A moment hierarchy for Ni₉Cu₉ as an octahedron with a site inserted in each edge

Sites 1, 2, 3, 9, 10, 12, 13, 14, 15 are Ni²⁺ (s = 1); sites 4…8, 11, 16, 17, 18 are Cu²⁺ (s = 1/2). H = Σ J Sᵢ·Sⱼ over 24 bonds (model values, cm⁻¹):
J = 40 on 1–7, 1–8, 2–7, 2–11, 3–8, 3–11, 4–9, 4–14, 5–10, 5–12, 6–13, 6–15
J = 20 on 1–9, 1–10, 2–12, 2–13, 3–14, 3–15
J = −10 on 4–16, 4–17, 5–16, 5–18, 6–17, 6–18
It has 1.0×10⁷ states and 6 site symmetries. Enclose its ground-state energy E₀.

Bounds are rounded outwards (lower ones down, upper ones up). Gaps and percentages come from the printed bounds.

Luttinger–Tisza. As a matrix, J + diag(μ) ⪰ 0 for μ = 89 on {1,2,3}, 150.7 on {4,5,6}, 130.7 on {7,8,11}, 44.5 on {9,10,12,13,14,15} and 20 on {16,17,18}. Then H + ½Σ μSᵢ² is a sum of squares, and E₀ ≥ −½Σ μ s(s+1) = −½(3×89×2 + 3×150.7×0.75 + 3×130.7×0.75 + 6×44.5×2 + 3×20×0.75) ≥ −873.08. With s² instead, unentangled states have ⟨H⟩ ≥ −380.03.

Or split H into solvable pieces and their symmetry images, and add up the minima. S(A) sums the spins on the sites A:
  20 S₁·S(7,8,9,10) ≥ −20×1×(3 + 1) = −80; likewise S₂·S(7,11,12,13) and S₃·S(8,11,14,15)
  40 S₄·S(9,14) ≥ −40×(1/2)×(2 + 1) = −60; likewise S₅·S(10,12) and S₆·S(13,15)
  20 S₇·S(1,2) ≥ −20×(1/2)×(2 + 1) = −30; likewise S₈·S(1,3) and S₁₁·S(2,3)
  −10 S₄·S₁₆ ≥ −10×(1/2)×(1/2) = −2.5; likewise S₄·S₁₇, S₅·S₁₆, S₅·S₁₈, S₆·S₁₇ and S₆·S₁₈
Pairs in several pieces get their full J: 2×20 = 40 on 1–7 (and pairs equivalent by symmetry). So E₀ ≥ −3×80 − 3×60 − 3×30 − 6×2.5 = −525. Luttinger–Tisza's optimum would make 20 S₁·S(7,8,9,10) ≈ −129, below its minimum.

Matrix-product states of spin 3/2 keeping 10, 30, 100 and 300 multiplets (7 s) certify E₀ ≤ −493.52, −494.77, −494.86 and −494.86. From below, minimize ⟨H⟩ over moments that obey ⟨O†O⟩ ≥ 0 for O in a growing span of operators, and two commutator conditions that any ground state meets. Quadratics are Sᵢ·Sⱼ, Sᵢ×Sⱼ and the symmetric traceless tensors SᵢᵃSⱼᵇ (also with i = j). Gaps are relative to the best trial energy, −494.86:
  the identity and the 18 spins, which is Luttinger–Tisza with the best μ (32 moments, <0.1 s): E₀ ≥ −872.88, gap 76%
  + quadratics on the 24 bonds (200 moments, <0.1 s): E₀ ≥ −519.81, gap 5.0%
  + quadratics on 72 pairs within distance 2 (1081 moments, 1 s): E₀ ≥ −503.12, gap 1.7%
  + quadratics on all 153 pairs (1833 moments, 6 s): E₀ ≥ −499.31, gap 0.90%
  + ⟨[H, Sᵢ·Sⱼ×Sₖ]⟩ = 0 (1833 moments, 8 s): E₀ ≥ −498.81, gap 0.80%
  + ⟨[O†, [H, O]]⟩ ≥ 0 (1833 moments, 22 s): E₀ ≥ −497.37, gap 0.51%
  + Sᵢ(Sⱼ·Sₖ) and Sᵢ·Sⱼ×Sₖ on connected sites (4321 moments, 47 s): E₀ ≥ −495.54, gap 0.14%
So −27.530 ≤ E₀/18 ≤ −27.492. Entanglement gains at least −380.03 + 494.86 = 114.83 cm⁻¹, and the enclosure's width, 0.68, is 0.59% of that.

The quadratics gain 373.57 in reaching −499.31. That bound falls to −510.32 (3% of the gain lost) without Sᵢ·Sⱼ, falls to −517.28 (5% of the gain lost) without Sᵢ×Sⱼ and falls to −499.40 (under 1% of the gain lost) without the tensors.

Uncertified mean ⟨Sᵢ·Sⱼ⟩ in the last relaxation (trial state in brackets), for 42 of the 153 pairs:
  distance 1: −0.681 (−0.679) on 6 pairs like 1–7, −1.196 (−1.196) on 6 pairs like 1–9, −0.733 (−0.732) on 6 pairs like 4–9, 0.211 (0.211) on 6 pairs like 4–16
  distance 2: 0.785 (0.785) on 3 pairs like 1–2, 0.380 (0.379) on 6 pairs like 1–4, 0.135 (0.136) on 3 pairs like 4–5
  distance 3: −0.384 (−0.383) on 3 pairs like 1–11
  distance 4: 0.302 (0.303) on 3 pairs like 1–6
The pieces' gap of 6.1% arises as the trial state's unrounded correlations give 20 S₁·S(7,8,9,10) ≈ −75.0 against −80, 40 S₄·S(9,14) ≈ −58.6 against −60, 20 S₇·S(1,2) ≈ −27.2 against −30 and −10 S₄·S₁₆ ≈ −2.11 against −2.5.

With ⟨H⟩ at most the trial energy, quadratics and commutators certify that in any ground state ⟨Sᵢ·Sⱼ⟩, averaged over the 6 pairs like 4–16, is in [0.163, 0.222], out of [−0.75, 0.25]. Likewise 3.1 ≤ S(S+1) ≤ 7.1, so the total spin is 3/2. As no loop is frustrated, Lieb–Mattis agrees.